Which excitation classes a density-matrix bound needs: isocyanophosphaethyne (CNCP), (8e, 8o)

The model geometry is linear, with these bond lengths in Å: C1–P 1.55; C1–N 1.30; C2–N 1.19. H is the Coulomb Hamiltonian of 8 electrons in the 8 natural orbitals of a ¹A₁ CASSCF/cc-pVDZ solution, with 13 inner orbitals (11 a₁, 1 b₁, 1 b₂) kept full. This finite model is defined by its integrals in double precision, and its lower bounds say nothing about the continuum.

Orbitals (C2v labels; main atomic weights):
1 (b₁), 2 (b₂): π(C–N); N 2p 62%, C2 2p 21%
3 (b₁), 4 (b₂): π(C1–P); P 3p 48%, C1 2p 36%
5 (b₁), 6 (b₂): π*(C1–P); P 3p 47%, C1 2p 37%
7 (b₁), 8 (b₂): π*(C–N); C2 2p 51%, N 2p 32%

The determinant Φ with occupations |22220000⟩ lies at −470.8295 hartree. E is H's lowest singlet eigenvalue, in millihartree (mEh) from there, and −E will be called the correlation energy. If operators are sorted by whether each index is filled or empty in Φ, which classes tighten the lower bound?

Energy bounds are rounded outwards (lower ones down, upper ones up). The gaps and percentages that follow come from the printed numbers.

⟨H⟩ is linear in the one- and two-electron density matrices (the moments), so its minimum under conditions that every state obeys is a lower bound, here certified in interval arithmetic. The minimizing moments are called the optimum. With annihilators a, occupations n = a†a and their total N, ⟨B†B⟩ ≥ 0 for any linear combination B of monomials aa (D), a†a† (Q) or a†a (G). For aaa (T1) or a†aa (T2), the three-electron terms cancel in ⟨B†B + BB†⟩ ≥ 0. The moments are spin-invariant, and obey the sum rules ⟨X(N − 8)⟩ = ⟨XS_z⟩ = 0 for X = 1 or a†a.

Full CI (900 ¹A₁ functions) gives a state Ψ with the leading weights |22220000⟩ 0.873, |22111100⟩ 0.023, |22022000⟩ 0.020, |22200200⟩ 0.020, |11220011⟩ 0.0095, |02220020⟩ 0.0064 and occupations 1.954, 1.954, 1.911, 1.911, 0.088, 0.088, 0.047, 0.047. Ψ proves E ≤ −138.328 and is numerically exact, so a lower bound's gap to that is its own slack. DQG gives E ≥ −155.65 in 0.2 s, a gap of 17.322 mEh, or 13% of the correlation energy.

Write o for an annihilator on the filled orbitals 1, 2, 3 and 4, and v for one on the empty 5, 6, 7 and 8. The column Φ has ⟨B†B⟩, or ⟨B†B + BB†⟩, in Φ for a monomial B on distinct spin orbitals. Moments are uncertified. Barring one class of monomials from the B of DQG gives:
class | monomials | Φ | E ≥ without it | factor on the gap
oo (D) | C(8,2) = 28 | 1 | −158.26 | ×1.15
ov (D) | 8×8 = 64 | 0 | −156.89 | ×1.07
vv (D) | C(8,2) = 28 | 0 | −158.14 | ×1.14
o†o† (Q) | C(8,2) = 28 | 0 | −158.6 | ×1.17
o†v† (Q) | 8×8 = 64 | 0 | −156.74 | ×1.06
v†v† (Q) | C(8,2) = 28 | 1 | −158.6 | ×1.17
o†o (G) | 8×8 = 64 | 0 | −908 | ×44.4
o†v (G) | 8×8 = 64 | 0 | −758 | ×35.8
v†o (G) | 8×8 = 64 | 1 | −713 | ×33.2
v†v (G) | 8×8 = 64 | 0 | −938 | ×46.2

Without oo, the optimum violates D, for example on orbitals 3 [π(C1–P)], 5 [π*(C1–P)] and 7 [π*(C–N)]. Take B₁ = a₃↓a₃↑, B₂ = a₅↓a₅↑ and B₃ = a₇↓a₇↑.
rounded mean of | Ψ | optimum
B₁†B₁ = n₃↑n₃↓ | 0.9362 | 0.9306
B₂†B₂ = n₅↑n₅↓ | 0.0256 | 0.0314
B₃†B₃ = n₇↑n₇↓ | 0.0106 | 0.0135
B₁†B₂ = a†₃↑a†₃↓a₅↓a₅↑ | −0.1435 | −0.1707
B₁†B₃ = a†₃↑a†₃↓a₇↓a₇↑ | −0.0262 | −0.0478
B₂†B₃ = a†₅↑a†₅↓a₇↓a₇↑ | 0.0049 | −0.0003
For B = B₁ + 4B₂ + 2B₃, the last column gives ⟨B†B⟩ = 0.9306 + 16×0.0314 + 4×0.0135 − 8×0.1707 − 4×0.0478 − 16×0.0003 = −0.0746, against 0.2138 in Ψ.

Without o†o†, the optimum violates Q, for example on orbitals 1, 2 [π(C–N)], 3, 4 [π(C1–P)] and 5, 6 [π*(C1–P)]. Take B₁ = a†₅↑a†₆↑, B₂ = a†₃↑a†₄↑ and B₃ = a†₁↑a†₂↑.
rounded mean of | Ψ | optimum
B₁†B₁ = (1−n₅↑)(1−n₆↑) = 1 − n₅↑ − n₆↑ + n₅↑n₆↑ | 0.918 | 0.902
B₂†B₂ = (1−n₃↑)(1−n₄↑) = 1 − n₃↑ − n₄↑ + n₃↑n₄↑ | 0.006 | 0.006
B₃†B₃ = (1−n₁↑)(1−n₂↑) = 1 − n₁↑ − n₂↑ + n₁↑n₂↑ | 0.003 | 0.004
B₁†B₂ = a₆↑a₅↑a†₃↑a†₄↑ = a†₃↑a†₄↑a₆↑a₅↑ | 0.052 | 0.062
B₁†B₃ = a₆↑a₅↑a†₁↑a†₂↑ = a†₁↑a†₂↑a₆↑a₅↑ | 0.017 | 0.047
B₂†B₃ = a₄↑a₃↑a†₁↑a†₂↑ = a†₁↑a†₂↑a₄↑a₃↑ | 0.002 | −0.004
For B = B₁ − 6B₂ − 6B₃, the last column gives ⟨B†B⟩ = 0.902 + 36×0.006 + 36×0.004 − 12×0.062 − 12×0.047 − 72×0.004 = −0.334, against 0.558 in Ψ.

Without v†v, the optimum violates G, for example on orbitals 5, 6 [π*(C1–P)] and 7, 8 [π*(C–N)]. Take B₁ = a†₇↑a₆↓ and B₂ = a†₅↑a₈↓.
rounded mean of | Ψ | optimum
B₁†B₁ = n₆↓(1−n₇↑) = n₆↓ − n₆↓n₇↑ | 0.042 | 0.172
B₂†B₂ = (1−n₅↑)n₈↓ = n₈↓ − n₅↑n₈↓ | 0.021 | 0.059
B₁†B₂ = a†₆↓a₇↑a†₅↑a₈↓ = −a†₅↑a†₆↓a₈↓a₇↑ | −0.003 | 0.164
In the last column the cross term's size exceeds the Cauchy–Schwarz limit √(0.172×0.059) = 0.101. For B = B₁ − B₂, ⟨B†B⟩ = 0.172 + 0.059 − 2×0.164 = −0.097, against 0.069 in Ψ.

Now add one three-index class to DQG. An eigenvalue is the least value of a condition's mean square over B with coefficients of norm 1, here at the DQG optimum (– if above −10⁻⁵).
class | monomials | Φ | eigenvalue | E ≥ | gap closed
ooo (T1) | C(8,3) = 56 | 1 | – | −155.65 | 0%
oov (T1) | C(8,2)×8 = 224 | 0 | −0.013 | −151.86 | 22%
ovv (T1) | 8×C(8,2) = 224 | 0 | −0.013 | −152.01 | 21%
vvv (T1) | C(8,3) = 56 | 1 | – | −155.65 | 0%
o†oo (T2) | 8×C(8,2) = 224 | 0 | −0.0017 | −155.65 | 0%
o†ov (T2) | 8×8×8 = 512 | 0 | −0.012 | −152.37 | 19%
o†vv (T2) | 8×C(8,2) = 224 | 1 | – | −155.65 | 0%
v†oo (T2) | 8×C(8,2) = 224 | 1 | – | −155.65 | 0%
v†ov (T2) | 8×8×8 = 512 | 0 | −0.013 | −152.14 | 20%
v†vv (T2) | 8×C(8,2) = 224 | 0 | −0.0013 | −155.65 | 0%

Within oov, the DQG optimum violates T1, for example on orbitals 1 [π(C–N)], 3 [π(C1–P)], 5 [π*(C1–P)] and 7 [π*(C–N)]. Take B₁ = a₅↑a₃↑a₁↑ and B₂ = a₇↑a₃↑a₁↑ (braces are anticommutators).
rounded mean of | Ψ | DQG
{B₁†, B₁} = n₁↑n₃↑n₅↑ + (1−n₁↑)(1−n₃↑)(1−n₅↑) = 1 − n₁↑ − n₃↑ − n₅↑ + n₁↑n₃↑ + n₁↑n₅↑ + n₃↑n₅↑ | 0.0019 | 0.0009
{B₂†, B₂} = n₁↑n₃↑n₇↑ + (1−n₁↑)(1−n₃↑)(1−n₇↑) | 0.0007 | 0.0000
{B₁†, B₂} = [n₁↑n₃↑ − (1−n₁↑)(1−n₃↑)]a†₅↑a₇↑ = −(1 − n₁↑ − n₃↑)a†₅↑a₇↑ | −0.0001 | 0.0025
In the last column B₂ has a mean square of about zero, which by Cauchy–Schwarz leaves no room for such a cross term. For B = B₁ − B₂, ⟨B†B + BB†⟩ = 0.0009 + 0.0000 − 2×0.0025 = −0.0041, against 0.0028 in Ψ. Alone, this 2×2 block gives E ≥ −155.61, closing 0.2% of the gap.

Two classes in the same B also bring their cross terms. The best six of the 21 pairs within T1 or T2:
pair | their separate shares | E ≥ | gap closed
o†ov with v†vv | 19% and 0% | −148.52 | 41%
o†oo with v†ov | 0% and 20% | −148.54 | 41%
oov with ovv | 22% and 21% | −149.47 | 36%
o†ov with v†ov | 19% and 20% | −150.11 | 32%
o†vv with v†ov | 0% and 20% | −150.23 | 31%
oov with vvv | 22% and 0% | −151.22 | 26%

Across o†ov and v†vv, the DQG optimum violates T2, for example on orbitals 1, 2 [π(C–N)], 3 [π(C1–P)], 6 [π*(C1–P)] and 7, 8 [π*(C–N)]. Take B₁ = a†₇↓a₈↑a₆↑, B₂ = a†₁↓a₆↑a₂↑ and B₃ = a†₃↓a₈↑a₂↑.
rounded mean of | Ψ | DQG
{B₁†, B₁} = n₆↑(1−n₇↓)n₈↑ + (1−n₆↑)n₇↓(1−n₈↑) = n₇↓ − n₆↑n₇↓ + n₆↑n₈↑ − n₇↓n₈↑ | 0.0167 | 0.0222
{B₂†, B₂} = (1−n₁↓)n₂↑n₆↑ + n₁↓(1−n₂↑)(1−n₆↑) | 0.0122 | 0.0077
{B₃†, B₃} = n₂↑(1−n₃↓)n₈↑ + (1−n₂↑)n₃↓(1−n₈↑) | 0.0063 | 0.0042
{B₁†, B₂} = −[n₆↑ + (1−n₆↑)]a†₁↓a†₈↑a₇↓a₂↑ = −a†₁↓a†₈↑a₇↓a₂↑ | −0.0080 | −0.0108
{B₁†, B₃} = [n₈↑ + (1−n₈↑)]a†₃↓a†₆↑a₇↓a₂↑ = a†₃↓a†₆↑a₇↓a₂↑ | 0.0043 | 0.0081
{B₂†, B₃} = −[n₂↑ + (1−n₂↑)]a†₃↓a†₆↑a₈↑a₁↓ = −a†₃↓a†₆↑a₈↑a₁↓ | 0.0010 | 0.0024
For B = B₁ + B₂ − B₃, the last column gives ⟨B†B + BB†⟩ = 0.0222 + 0.0077 + 0.0042 − 2×0.0108 − 2×0.0081 − 2×0.0024 = −0.0085, against 0.0086 in Ψ. Alone, this 3×3 block gives E ≥ −155.57, closing 0.5% of the gap.

Across o†oo and v†ov, the DQG optimum violates T2, for example on orbitals 1, 2 [π(C–N)], 4 [π(C1–P)], 5, 6 [π*(C1–P)] and 7, 8 [π*(C–N)]. Take B₁ = a†₁↓a₄↑a₂↑, B₂ = a†₇↓a₈↑a₄↑ and B₃ = a†₅↓a₆↑a₄↑.
rounded mean of | Ψ | DQG
{B₁†, B₁} = (1−n₁↓)n₂↑n₄↑ + n₁↓(1−n₂↑)(1−n₄↑) = n₁↓ − n₁↓n₂↑ − n₁↓n₄↑ + n₂↑n₄↑ | 0.0164 | 0.0208
{B₂†, B₂} = n₄↑(1−n₇↓)n₈↑ + (1−n₄↑)n₇↓(1−n₈↑) | 0.0118 | 0.0103
{B₃†, B₃} = n₄↑(1−n₅↓)n₆↑ + (1−n₄↑)n₅↓(1−n₆↑) | 0.0075 | 0.0054
{B₁†, B₂} = −[n₄↑ + (1−n₄↑)]a†₂↑a†₇↓a₈↑a₁↓ = −a†₂↑a†₇↓a₈↑a₁↓ | −0.0080 | −0.0108
{B₁†, B₃} = −[n₄↑ + (1−n₄↑)]a†₂↑a†₅↓a₆↑a₁↓ = −a†₂↑a†₅↓a₆↑a₁↓ | −0.0049 | −0.0096
{B₂†, B₃} = [n₄↑ + (1−n₄↑)]a†₅↓a†₈↑a₇↓a₆↑ = a†₅↓a†₈↑a₇↓a₆↑ | −0.0011 | −0.0012
For B = B₁ + B₂ + B₃, the last column gives ⟨B†B + BB†⟩ = 0.0208 + 0.0103 + 0.0054 − 2×0.0108 − 2×0.0096 − 2×0.0012 = −0.0067, against 0.0077 in Ψ. Alone, this 3×3 block gives E ≥ −155.62, closing 0.2% of the gap.

From the best pair, classes are added according to the eigenvalue that they expose at the last optimum.
added | eigenvalue | spin-adapted operators | E ≥ | gap over −E | DQG gap closed | seconds
o†ov, v†vv | −0.016 | 280 | −148.52 | 7.4% | 41% | 0.5
v†oo | −0.017 | 368 | −145.57 | 5.2% | 58% | 0.6
v†ov | −0.0044 | 560 | −143.14 | 3.5% | 72% | 1.5
o†oo | −0.0013 | 648 | −141.16 | 2.0% | 84% | 2.4
o†vv | −0.00041 | 736 | −140.304 | 1.4% | 89% | 3.1
ooo, oov, ovv, vvv | not calculated | 960 | −140.304 | 1.4% | 89% | 3.3

With 29% of the operators, o†ov and v†vv bring 46% of what all of T1 and T2 bring.